# Squares that vanish on the high-spin state: the three half-filled orbitals of GaN⁺ at 1.61 Å, taken as a quartet

GaN⁺, with its nuclei 1.61 Å apart along z. We keep 3 electrons in 3 localized ROHF/def2-SVP orbitals of the quartet, and freeze the other 34. Half filled in the mean field: 1 = σ*(Ga–N), 2 = px(N), 3 = py(N).

H = Σ h_pq E_pq + ½ Σ (pq|rs) (E_pq E_rs − δ_qr E_ps), where E_pq = a†_p↑ a_q↑ + a†_p↓ a_q↓. It is defined by these rounded integrals, in millihartree, with h_pq = h_qp and (pq|rs) = (qp|rs) = (rs|pq). Any others are zero.
h11 = −1231, h22 = −1659, h33 = −1659
(11|11) = 393, (11|22) = 295, (11|33) = 295, (22|22) = 647, (22|33) = 584, (33|33) = 647
(12|12) = 8, (13|13) = 8, (23|23) = 31

Proved bounds are rounded outwards. Means, estimates and other approximate numbers below are rounded one at a time, so a list of them can miss its exact total in the last digit, and one that shows as zero may just be small.

The determinant |↑↑↑⟩, with every spin up, is the only one with its spin, so it is an exact eigenstate. Its energy is E₀ = −1231 − 1659 − 1659 + 295 + 295 + 584 − 8 − 8 − 31 = −3422. Is it the lowest state of 3 electrons, and by how much? The aim is to decide that by writing H − E₀ as a sum of squares |A|² = A†A with nothing left over.

Diagonalizing in floating point finds no lower state, so try to prove that there is none.

## Which squares can appear

The squares must add up to zero in this state, so each A must annihilate it. Write E12 for E_pq with p = 1 and q = 2, n1 = E11 and T12 = E12 + E21. The state has no singlet pair to remove and no room to add one, so P_pp = a_p↓ a_p↑ and P_pq = a_q↓ a_p↑ + a_p↓ a_q↑ annihilate it, and so do their adjoints. No electron can move either, so E_pq − δ_pq annihilates it too. Operators that remove a triplet pair don't, so the repulsion of triplet pairs has to be disposed of in some other way. Between the pairs pq and rs it is (pr|qs) − (ps|qr), with the lower triangle
12: 287
13: 0, 287
23: 0, 0, 553

## Cancelling the triplet repulsion

Each electron has two partners, so for any symmetric matrix λ we may subtract λ(1) + λ(2) from the repulsion of every pair if we add 2 λ to h. With three orbitals, λ has just as many elements as the triplet matrix, and cancels it exactly. The diagonal needs λ_pp + λ_qq = (pp|qq) − (pq|pq), and the rest λ_pq = (pq|rr) − (pr|rq), where r is the third orbital:
λ11 = 10.5, λ22 = 276.5, λ33 = 276.5

What remains is H − E₀ = Σ M_xy P_x†P_y + f. Between the pairs pq and rs, M is half of (pr|qs) + (ps|qr) for the shifted repulsion:
P11: 372
P22: 8, 94
P33: 8, 31, 94
P12: 0, 0, 0, 8
P13: 0, 0, 0, 0, 8
P23: 0, 0, 0, 0, 0, 31
The one-electron part f vanishes in the high-spin state. With its highest level taken as zero, it is
f = 104 − 104 n1

## Paying for the one-electron part

Let N_s = Σ |P_pp|² + ½ Σ_{p<q} |P_pq|² count the singlet pairs. It equals (3.75 − S(S + 1))/2 for total spin S, and so does the same sum for the adjoints. Call the margin of a matrix the largest γ for which its quadratic form is still a sum of squares after subtracting γ N_s. It is the lowest eigenvalue between normalized pairs, which we round down and check exactly. M has the margin 16, but f favours pairing the electrons in its lowest eigenvectors, and has to be paid for first.

The squares of the adjoints supply one-electron terms. For different p, q and r,
P_pp P_pp† − P_pp† P_pp = 1 − n_p
P_pq P_pq† − P_pq† P_pq = 2 − n_p − n_q
P_pq P_pp† − P_pp† P_pq = −E_pq
P_rq P_rp† − P_rp† P_rq = −E_pq
So look for a symmetric Q with Σ Q_xy (P_y P_x† − P_x† P_y) = f, up to a multiple of the fixed number of electrons. Then what remains is Σ Q_xy P_y P_x† + Σ (M − Q)_xy P_x†P_y. The simplest solution pays for each level with its own P_pp, and for each hop with the P_pp of the lower of its two orbitals:
Q(P11, P11) = 104
Q has the margin 0 and M − Q has 16, so H − E₀ ≥ 16 N_s.

There are more unknowns than equations, so the other pairs can share the load. A numerical search for the largest total margin reaches about 16.0 (computed, not proved), and its rounded Q gains nothing over the simplest solution, so we keep the simplest one.

## Result

So it is proved that the multiplet with S = 3/2 is the only ground state of this Hamiltonian, as Hund's first rule would suggest, with the energy −3422 exactly, and that every other spin lies above it by at least the amount in the table. Only these orbitals take part, and they were optimized for one spin, so this doesn't settle the molecule's own spin.
The last column comes from diagonalizing in floating point, and isn't part of the proof.

| S | N_s | lower bound on its energy minus E₀ | computed |
| --- | --- | --- | --- |
| 1/2 | 1.5 | 24 | 24.0 |

# The same method for the three half-filled orbitals of GaN⁺ at 2.40 Å, taken as a quartet

GaN⁺, with its nuclei 2.40 Å apart along z. We keep 3 electrons in 3 localized ROHF/def2-SVP orbitals of the quartet, and freeze the other 34. Half filled in the mean field: 1 = pz(N), 2 = px(N), 3 = py(N).

H = Σ h_pq E_pq + ½ Σ (pq|rs) (E_pq E_rs − δ_qr E_ps), where E_pq = a†_p↑ a_q↑ + a†_p↓ a_q↓. It is defined by these rounded integrals, in millihartree, with h_pq = h_qp and (pq|rs) = (qp|rs) = (rs|pq). Any others are zero.
h11 = −1962, h22 = −1992, h33 = −1992
(11|11) = 667, (11|22) = 616, (11|33) = 616, (22|22) = 708, (22|33) = 637, (33|33) = 708
(12|12) = 35, (13|13) = 35, (23|23) = 36

The determinant |↑↑↑⟩, with every spin up, is the only one with its spin, so it is an exact eigenstate. Its energy is E₀ = −1962 − 1992 − 1992 + 616 + 616 + 637 − 35 − 35 − 36 = −4183. Is it the lowest state of 3 electrons, and by how much? The aim is to decide that by writing H − E₀ as a sum of squares |A|² = A†A with nothing left over.

Diagonalizing in floating point finds no lower state, so try to prove that there is none.

## Which squares can appear

The state has no singlet pair to remove and no room to add one, so P_pp = a_p↓ a_p↑ and P_pq = a_q↓ a_p↑ + a_p↓ a_q↑ annihilate it, and so do their adjoints. Operators that remove a triplet pair don't, so the repulsion of triplet pairs has to be disposed of in some other way. Between the pairs pq and rs it is (pr|qs) − (ps|qr), with the lower triangle
12: 581
13: 0, 581
23: 0, 0, 601

## Cancelling the triplet repulsion

Each electron has two partners, so for any symmetric matrix λ we may subtract λ(1) + λ(2) from the repulsion of every pair if we add 2 λ to h. The diagonal needs λ_pp + λ_qq = (pp|qq) − (pq|pq), and the rest λ_pq = (pq|rr) − (pr|rq), where r is the third orbital:
λ11 = 280.5, λ22 = 300.5, λ33 = 300.5

What remains is H − E₀ = Σ M_xy P_x†P_y + f. Between the pairs pq and rs, M is half of (pr|qs) + (ps|qr) for the shifted repulsion:
P11: 106
P22: 35, 107
P33: 35, 36, 107
P12: 0, 0, 0, 35
P13: 0, 0, 0, 0, 35
P23: 0, 0, 0, 0, 0, 36
The one-electron part f vanishes in the high-spin state. With its highest level taken as zero, it is
f = 10 − 10 n1

## Paying for the one-electron part

Let N_s = Σ |P_pp|² + ½ Σ_{p<q} |P_pq|² count the singlet pairs. It equals (3.75 − S(S + 1))/2 for total spin S, and so does the same sum for the adjoints. M has the margin 70, but f favours pairing the electrons in its lowest eigenvectors, and has to be paid for first.

The simplest solution pays for each level with its own P_pp, and for each hop with the P_pp of the lower of its two orbitals:
Q(P11, P11) = 10
Q has the margin 0 and M − Q has 64.7, so H − E₀ ≥ 64.7 N_s.

A numerical search for the largest total margin reaches about 69.8 (computed, not proved), and its rounded Q is
Q(P11, P11) = 22, Q(P22, P22) = 12, Q(P33, P33) = 12, Q(P11, P22) = 16, Q(P11, P33) = 16, Q(P22, P33) = 12
Q has the margin 0 and M − Q has 69.4, so H − E₀ ≥ 69.4 N_s.

## Result

So it is proved that the multiplet with S = 3/2 is the only ground state of this Hamiltonian, as Hund's first rule would suggest, with the energy −4183 exactly, and that every other spin lies above it by at least the amount in the table. Only these orbitals take part, and they were optimized for one spin, so this doesn't settle the molecule's own spin.
The last column comes from diagonalizing in floating point, and isn't part of the proof.

| S | N_s | lower bound on its energy minus E₀ | computed |
| --- | --- | --- | --- |
| 1/2 | 1.5 | 104.1 | 105.0 |

# The same method for the three half-filled orbitals of GaN⁺ at 4.00 Å, taken as a quartet

GaN⁺, with its nuclei 4.00 Å apart along z. We keep 3 electrons in 3 localized ROHF/def2-SVP orbitals of the quartet, and freeze the other 34. Half filled in the mean field: 1 = pz(N), 2 = px(N), 3 = py(N).

H = Σ h_pq E_pq + ½ Σ (pq|rs) (E_pq E_rs − δ_qr E_ps), where E_pq = a†_p↑ a_q↑ + a†_p↓ a_q↓. It is defined by these rounded integrals, in millihartree, with h_pq = h_qp and (pq|rs) = (qp|rs) = (rs|pq). Any others are zero.
h11 = −1901, h22 = −1903, h33 = −1903
(11|11) = 703, (11|22) = 634, (11|33) = 634, (22|22) = 709, (22|33) = 638, (33|33) = 709
(12|12) = 36, (13|13) = 36, (23|23) = 36

The determinant |↑↑↑⟩, with every spin up, is the only one with its spin, so it is an exact eigenstate. Its energy is E₀ = −1901 − 1903 − 1903 + 634 + 634 + 638 − 36 − 36 − 36 = −3909. Is it the lowest state of 3 electrons, and by how much? The aim is to decide that by writing H − E₀ as a sum of squares |A|² = A†A with nothing left over.

Diagonalizing in floating point finds no lower state, so try to prove that there is none.

## Which squares can appear

The state has no singlet pair to remove and no room to add one, so P_pp = a_p↓ a_p↑ and P_pq = a_q↓ a_p↑ + a_p↓ a_q↑ annihilate it, and so do their adjoints. Operators that remove a triplet pair don't, so the repulsion of triplet pairs has to be disposed of in some other way. Between the pairs pq and rs it is (pr|qs) − (ps|qr), with the lower triangle
12: 598
13: 0, 598
23: 0, 0, 602

## Cancelling the triplet repulsion

Each electron has two partners, so for any symmetric matrix λ we may subtract λ(1) + λ(2) from the repulsion of every pair if we add 2 λ to h. The diagonal needs λ_pp + λ_qq = (pp|qq) − (pq|pq), and the rest λ_pq = (pq|rr) − (pr|rq), where r is the third orbital:
λ11 = 297, λ22 = 301, λ33 = 301

What remains is H − E₀ = Σ M_xy P_x†P_y + f. Between the pairs pq and rs, M is half of (pr|qs) + (ps|qr) for the shifted repulsion:
P11: 109
P22: 36, 107
P33: 36, 36, 107
P12: 0, 0, 0, 36
P13: 0, 0, 0, 0, 36
P23: 0, 0, 0, 0, 0, 36
The one-electron part f vanishes in the high-spin state. With its highest level taken as zero, it is
f = 6 − 6 n1

## Paying for the one-electron part

Let N_s = Σ |P_pp|² + ½ Σ_{p<q} |P_pq|² count the singlet pairs. It equals (3.75 − S(S + 1))/2 for total spin S, and so does the same sum for the adjoints. M has the margin 71, but f favours pairing the electrons in its lowest eigenvectors, and has to be paid for first.

The simplest solution pays for each level with its own P_pp, and for each hop with the P_pp of the lower of its two orbitals:
Q(P11, P11) = 6
Q has the margin 0 and M − Q has 68.3, so H − E₀ ≥ 68.3 N_s.

A numerical search for the largest total margin reaches about 71.0 (computed, not proved), and its rounded Q gains only 1.3 over the simplest solution, so we keep the simplest one.

## Result

So it is proved that the multiplet with S = 3/2 is the only ground state of this Hamiltonian, as Hund's first rule would suggest, with the energy −3909 exactly, and that every other spin lies above it by at least the amount in the table. Only these orbitals take part, and they were optimized for one spin, so this doesn't settle the molecule's own spin.
The last column comes from diagonalizing in floating point, and isn't part of the proof.

| S | N_s | lower bound on its energy minus E₀ | computed |
| --- | --- | --- | --- |
| 1/2 | 1.5 | 102.45 | 107.0 |

# The same method for the three half-filled orbitals of Co(CH₃)₃⁻, taken as a quartet

Co(CH₃)₃⁻, trigonal planar at the metal. Its heavy atoms lie in the xz plane. Bond lengths in Å: C10–H12 1.10. We keep 3 electrons in 3 localized ROHF/def2-SVP orbitals of the quartet, and freeze the other 52. Half filled in the mean field: 1 = dyz(Co), 2 = d(Co), 3 = dxz(Co).

H = Σ h_pq E_pq + ½ Σ (pq|rs) (E_pq E_rs − δ_qr E_ps), where E_pq = a†_p↑ a_q↑ + a†_p↓ a_q↓. It is defined by these rounded integrals, in millihartree, with h_pq = h_qp and (pq|rs) = (qp|rs) = (rs|pq). Any others are zero.
h11 = −2121, h22 = −2100, h33 = −2100, h13 = 2
(11|11) = 975, (11|22) = 874, (11|33) = 880, (22|22) = 941, (22|33) = 877, (33|33) = 933
(12|12) = 41, (13|13) = 37, (23|23) = 29
(11|13) = −4, (22|13) = 1, (33|13) = −4
(12|23) = −2

The determinant |↑↑↑⟩, with every spin up, is the only one with its spin, so it is an exact eigenstate. Its energy is E₀ = −2121 − 2100 − 2100 + 874 + 880 + 877 − 41 − 37 − 29 = −3797. Is it the lowest state of 3 electrons, and by how much? The aim is to decide that by writing H − E₀ as a sum of squares |A|² = A†A with nothing left over.

Diagonalizing in floating point finds no lower state, so try to prove that there is none.

## Which squares can appear

The state has no singlet pair to remove and no room to add one, so P_pp = a_p↓ a_p↑ and P_pq = a_q↓ a_p↑ + a_p↓ a_q↑ annihilate it, and so do their adjoints. Operators that remove a triplet pair don't, so the repulsion of triplet pairs has to be disposed of in some other way. Between the pairs pq and rs it is (pr|qs) − (ps|qr), with the lower triangle
12: 833
13: 0, 843
23: −3, 0, 848

## Cancelling the triplet repulsion

Each electron has two partners, so for any symmetric matrix λ we may subtract λ(1) + λ(2) from the repulsion of every pair if we add 2 λ to h. The diagonal needs λ_pp + λ_qq = (pp|qq) − (pq|pq), and the rest λ_pq = (pq|rr) − (pr|rq), where r is the third orbital:
λ11 = 414, λ22 = 419, λ33 = 429, λ13 = 3

What remains is H − E₀ = Σ M_xy P_x†P_y + f. Between the pairs pq and rs, M is half of (pr|qs) + (ps|qr) for the shifted repulsion:
P11: 147
P22: 41, 103
P33: 37, 29, 75
P12: 0, 0, 0, 41
P13: −7, −2, −7, 0, 37
P23: 0, 0, 0, −2, 0, 29
The one-electron part f vanishes in the high-spin state. With its highest level taken as zero, it is
f = 71 − 51 n1 − 20 n2 + 8 T13

## Paying for the one-electron part

Let N_s = Σ |P_pp|² + ½ Σ_{p<q} |P_pq|² count the singlet pairs. It equals (3.75 − S(S + 1))/2 for total spin S, and so does the same sum for the adjoints. M has the margin 53, but f favours pairing the electrons in its lowest eigenvectors, and has to be paid for first.

The simplest solution pays for each level with its own P_pp, and for each hop with the P_pp of the lower of its two orbitals:
Q(P11, P11) = 51, Q(P22, P22) = 20, Q(P11, P13) = −8
Q has the margin −2.4 and M − Q has 44.1, so H − E₀ ≥ 41.7 N_s.

A numerical search for the largest total margin reaches about 53.1 (computed, not proved), and its rounded Q is
Q(P11, P11) = 39, Q(P22, P22) = 9, Q(P33, P33) = 2, Q(P12, P12) = 14, Q(P13, P13) = 1, Q(P11, P22) = −7, Q(P11, P33) = 6, Q(P11, P13) = −5, Q(P22, P33) = 2, Q(P22, P13) = 1, Q(P33, P13) = −1, Q(P12, P23) = −2
Q has the margin −0.6 and M − Q has 52.3, so H − E₀ ≥ 51.7 N_s.

## Result

So it is proved that the multiplet with S = 3/2 is the only ground state of this Hamiltonian, as Hund's first rule would suggest, with the energy −3797 exactly, and that every other spin lies above it by at least the amount in the table. Only these orbitals take part, and they were optimized for one spin, so this doesn't settle the molecule's own spin.
The last column comes from diagonalizing in floating point, and isn't part of the proof.

| S | N_s | lower bound on its energy minus E₀ | computed |
| --- | --- | --- | --- |
| 1/2 | 1.5 | 77.55 | 95.8 |

# The same method for the three half-filled orbitals of Co(CH₃)₃⁻ with its Co–C10 bond stretched to 2.80 Å, taken as a quartet

Co(CH₃)₃⁻, trigonal planar at the metal, with its Co–C10 bond stretched from 2.00 to 2.80 Å. Its heavy atoms lie in the xz plane. Bond lengths in Å: C10–H12 1.10. We keep 3 electrons in 3 localized ROHF/def2-SVP orbitals of the quartet, and freeze the other 52. Half filled in the mean field: 1 = dyz(Co), 2 = d(Co), 3 = dxz(Co).

H = Σ h_pq E_pq + ½ Σ (pq|rs) (E_pq E_rs − δ_qr E_ps), where E_pq = a†_p↑ a_q↑ + a†_p↓ a_q↓. It is defined by these rounded integrals, in millihartree, with h_pq = h_qp and (pq|rs) = (qp|rs) = (rs|pq). Any others are zero.
h11 = −2198, h22 = −2212, h33 = −2154, h13 = 2
(11|11) = 979, (11|22) = 898, (11|33) = 883, (22|22) = 981, (22|33) = 890, (33|33) = 936
(12|12) = 41, (13|13) = 37, (23|23) = 33
(11|13) = −3, (22|13) = 1, (33|13) = −3
(12|23) = −2

The determinant |↑↑↑⟩, with every spin up, is the only one with its spin, so it is an exact eigenstate. Its energy is E₀ = −2198 − 2212 − 2154 + 898 + 883 + 890 − 41 − 37 − 33 = −4004. Is it the lowest state of 3 electrons, and by how much? The aim is to decide that by writing H − E₀ as a sum of squares |A|² = A†A with nothing left over.

Diagonalizing in floating point finds no lower state, so try to prove that there is none.

## Which squares can appear

The state has no singlet pair to remove and no room to add one, so P_pp = a_p↓ a_p↑ and P_pq = a_q↓ a_p↑ + a_p↓ a_q↑ annihilate it, and so do their adjoints. Operators that remove a triplet pair don't, so the repulsion of triplet pairs has to be disposed of in some other way. Between the pairs pq and rs it is (pr|qs) − (ps|qr), with the lower triangle
12: 857
13: 0, 846
23: −3, 0, 857

## Cancelling the triplet repulsion

Each electron has two partners, so for any symmetric matrix λ we may subtract λ(1) + λ(2) from the repulsion of every pair if we add 2 λ to h. The diagonal needs λ_pp + λ_qq = (pp|qq) − (pq|pq), and the rest λ_pq = (pq|rr) − (pr|rq), where r is the third orbital:
λ11 = 423, λ22 = 434, λ33 = 423, λ13 = 3

What remains is H − E₀ = Σ M_xy P_x†P_y + f. Between the pairs pq and rs, M is half of (pr|qs) + (ps|qr) for the shifted repulsion:
P11: 133
P22: 41, 113
P33: 37, 33, 90
P12: 0, 0, 0, 41
P13: −6, −2, −6, 0, 37
P23: 0, 0, 0, −2, 0, 33
The one-electron part f vanishes in the high-spin state. With its highest level taken as zero, it is
f = 80 − 44 n1 − 36 n2 + 8 T13

## Paying for the one-electron part

Let N_s = Σ |P_pp|² + ½ Σ_{p<q} |P_pq|² count the singlet pairs. It equals (3.75 − S(S + 1))/2 for total spin S, and so does the same sum for the adjoints. M has the margin 63, but f favours pairing the electrons in its lowest eigenvectors, and has to be paid for first.

The simplest solution pays for each level with its own P_pp, and for each hop with the P_pp of the lower of its two orbitals:
Q(P11, P11) = 44, Q(P22, P22) = 36, Q(P11, P13) = −8
Q has the margin −2.8 and M − Q has 41, so H − E₀ ≥ 38.2 N_s.

A numerical search for the largest total margin reaches about 63.0 (computed, not proved), and its rounded Q is
Q(P11, P11) = 57, Q(P22, P22) = 49, Q(P33, P33) = 21, Q(P12, P12) = 9, Q(P13, P13) = 1, Q(P23, P23) = 1, Q(P11, P22) = 36, Q(P11, P33) = 31, Q(P11, P13) = −5, Q(P22, P33) = 30, Q(P33, P13) = −1, Q(P12, P23) = −2
Q has the margin −0.5 and M − Q has 61.4, so H − E₀ ≥ 60.9 N_s.

## Result

So it is proved that the multiplet with S = 3/2 is the only ground state of this Hamiltonian, as Hund's first rule would suggest, with the energy −4004 exactly, and that every other spin lies above it by at least the amount in the table. Only these orbitals take part, and they were optimized for one spin, so this doesn't settle the molecule's own spin.
The last column comes from diagonalizing in floating point, and isn't part of the proof.

| S | N_s | lower bound on its energy minus E₀ | computed |
| --- | --- | --- | --- |
| 1/2 | 1.5 | 91.35 | 99.8 |

# The same method for the three half-filled orbitals of Co(CH₃)₃⁻ with its Co–C10 bond stretched to 5.00 Å, taken as a quartet

Co(CH₃)₃⁻, trigonal planar at the metal, with its Co–C10 bond stretched from 2.00 to 5.00 Å. Its heavy atoms lie in the xz plane. Bond lengths in Å: C10–H12 1.10. We keep 3 electrons in 3 localized ROHF/def2-SVP orbitals of the quartet, and freeze the other 52. Half filled in the mean field: 1 = dyz(Co), 2 = d(Co), 3 = dxz(Co).

H = Σ h_pq E_pq + ½ Σ (pq|rs) (E_pq E_rs − δ_qr E_ps), where E_pq = a†_p↑ a_q↑ + a†_p↓ a_q↓. It is defined by these rounded integrals, in millihartree, with h_pq = h_qp and (pq|rs) = (qp|rs) = (rs|pq). Any others are zero.
h11 = −2308, h22 = −2319, h33 = −2231, h13 = 3
(11|11) = 983, (11|22) = 907, (11|33) = 879, (22|22) = 987, (22|33) = 881, (33|33) = 923
(12|12) = 39, (13|13) = 37, (23|23) = 36
(11|13) = −3, (22|13) = −1, (33|13) = −3
(12|23) = −1

The determinant |↑↑↑⟩, with every spin up, is the only one with its spin, so it is an exact eigenstate. Its energy is E₀ = −2308 − 2319 − 2231 + 907 + 879 + 881 − 39 − 37 − 36 = −4303. Is it the lowest state of 3 electrons, and by how much? The aim is to decide that by writing H − E₀ as a sum of squares |A|² = A†A with nothing left over.

Diagonalizing in floating point finds no lower state, so try to prove that there is none.

## Which squares can appear

The state has no singlet pair to remove and no room to add one, so P_pp = a_p↓ a_p↑ and P_pq = a_q↓ a_p↑ + a_p↓ a_q↑ annihilate it, and so do their adjoints. Operators that remove a triplet pair don't, so the repulsion of triplet pairs has to be disposed of in some other way. Between the pairs pq and rs it is (pr|qs) − (ps|qr), with the lower triangle
12: 868
13: 0, 842
23: 0, 0, 845

## Cancelling the triplet repulsion

Each electron has two partners, so for any symmetric matrix λ we may subtract λ(1) + λ(2) from the repulsion of every pair if we add 2 λ to h. The diagonal needs λ_pp + λ_qq = (pp|qq) − (pq|pq), and the rest λ_pq = (pq|rr) − (pr|rq), where r is the third orbital:
λ11 = 432.5, λ22 = 435.5, λ33 = 409.5

What remains is H − E₀ = Σ M_xy P_x†P_y + f. Between the pairs pq and rs, M is half of (pr|qs) + (ps|qr) for the shifted repulsion:
P11: 118
P22: 39, 116
P33: 37, 36, 104
P12: 0, 0, 0, 39
P13: −3, −1, −3, 0, 37
P23: 0, 0, 0, −1, 0, 36
The one-electron part f vanishes in the high-spin state. With its highest level taken as zero, it is
f = 67 − 31 n1 − 36 n2 + 3 T13

## Paying for the one-electron part

Let N_s = Σ |P_pp|² + ½ Σ_{p<q} |P_pq|² count the singlet pairs. It equals (3.75 − S(S + 1))/2 for total spin S, and so does the same sum for the adjoints. M has the margin 71.1, but f favours pairing the electrons in its lowest eigenvectors, and has to be paid for first.

The simplest solution pays for each level with its own P_pp, and for each hop with the P_pp of the lower of its two orbitals:
Q(P11, P11) = 31, Q(P22, P22) = 36, Q(P11, P13) = −3
Q has the margin −0.6 and M − Q has 44.2, so H − E₀ ≥ 43.6 N_s.

A numerical search for the largest total margin reaches about 66.2 (computed, not proved), and its rounded Q is
Q(P11, P11) = 38, Q(P22, P22) = 43, Q(P33, P33) = 13, Q(P12, P12) = 6, Q(P11, P22) = 29, Q(P11, P33) = 18, Q(P11, P13) = −2, Q(P22, P33) = 22, Q(P12, P23) = −1
Q has the margin −0.6 and M − Q has 65, so H − E₀ ≥ 64.4 N_s.

## Result

So it is proved that the multiplet with S = 3/2 is the only ground state of this Hamiltonian, as Hund's first rule would suggest, with the energy −4303 exactly, and that every other spin lies above it by at least the amount in the table. Only these orbitals take part, and they were optimized for one spin, so this doesn't settle the molecule's own spin.
The last column comes from diagonalizing in floating point, and isn't part of the proof.

| S | N_s | lower bound on its energy minus E₀ | computed |
| --- | --- | --- | --- |
| 1/2 | 1.5 | 96.6 | 101.6 |